CH₃ torsion in difluoro(methyl)borane: the A–E splitting

The CH₃ group of difluoro(methyl)borane (SMILES CB(F)F) turns about its C–B bond. In cm⁻¹, on 2π-periodic functions,

H = −5.62 d²/dφ² + V, V = 4.2(1 − cos 6φ)/2.

V was fitted to MP2/def2-TZVPP energies along a relaxed scan, and F = 5.62 comes from the reduced moment of inertia; the rounded numbers define H.

H mixes the waves exp(imφ) only within a class of m modulo 6. Let E_A and E_E be the lowest levels for m ≡ 0 and m ≡ 1, and bound δ = E_E − E_A. All claims are about this model, not about experiment.

Bounds, including derived ones, are rounded outwards (lower ones down, upper ones up). Widths and ratios come from the printed numbers.

With c = cos 6φ, V = 2.1 − 2.1c ≥ 0. The positive function exp(bc) has local energy Hψ/ψ = V + 202.32(bc − b²(1 − c²)). At b = 0.01038 that is 2.078201 + 8.16×10⁻⁵ c + 0.02179885c², least at c = −0.002, so by Barta's inequality both levels are at least 2.0782.

In plane waves the diagonal is 5.62m² + 2.1, and m is coupled to m ± 6 by −1.05. For E_E keep the 3 waves m = −5, 1, 7, whose diagonal entries are 142.6, 7.72, 277.48. The lowest eigenvector of this block is about (0.008, 1.000, 0.004), and gives E_E ≤ 7.707741.

Since V ≥ 0 and E_E ≤ 7.8, on the omitted waves H − E_E is at least the diagonal matrix 5.62m² − 7.8, which is 672.22 at m = −11 and 941.98 at m = 13, and larger beyond. Eliminating them (a Schur complement) therefore takes at most Σₘ H_am H_mb/(5.62m² − 7.8) from the block, as a matrix in a and b. The corners lose 1.05²/672.22 = 0.0016401 at m = −5 and 1.05²/941.98 = 0.0011704 at m = 7. With 7.707739 subtracted from its diagonal, the lowered block has the positive pivots 134.9, 0.004088, 0.060. So E_E ≥ 7.707739.

Keeping more waves of least |m| in each class gives:

waves | E_A | E_E | δ | width/final δ | time
1 | [2.088, 2.101] | [7.707, 7.721] | [5.606, 5.633] | 0.0048 | 3 ms
3 | [2.089101, 2.089103] | [7.707739, 7.707741] | [5.618636, 5.618640] | 7.1×10⁻⁷ | 7 ms
5 | [2.089101, 2.089102] | [7.707739, 7.707740] | [5.618637, 5.618639] | 3.6×10⁻⁷ | 20 ms

Barta's bound misses E_A by 0.011, or 0.0020 times δ, and the Schur bound overtakes it with 1 wave. The two levels' brackets separate with 1 wave. For difluoro(methyl)borane the splitting is 168.44 to 168.45 GHz, 1.00 of the free rotor's value 5.62 cm⁻¹.

Changing one thing at a time:

change | waves | E_A | δ | lower end/5.618637
CD₃ (F = 2.99) | 5 | [2.0795, 2.0796] | [2.987, 2.988] | 0.532
CT₃ (F = 2.11) | 5 | [2.0709, 2.0710] | [2.106, 2.107] | 0.375
coefficient 4.2 lowered to 3.6 | 5 | [1.7919, 1.7920] | [5.618, 5.619] | 1.00
coefficient 4.2 raised to 4.8 | 5 | [2.3857, 2.3858] | [5.618, 5.619] | 1.00

Second-order perturbation theory in the coupling 1.05 gives 5.62 − (1.05²/5.62)(1/24 + 1/48 − 2/36) = 5.6186377, which is not excluded.

Gaps and ratios use the printed bounds unless stated. Intermediate decimals and uncertified values are each rounded from full precision. The final splitting is the row with 5 waves.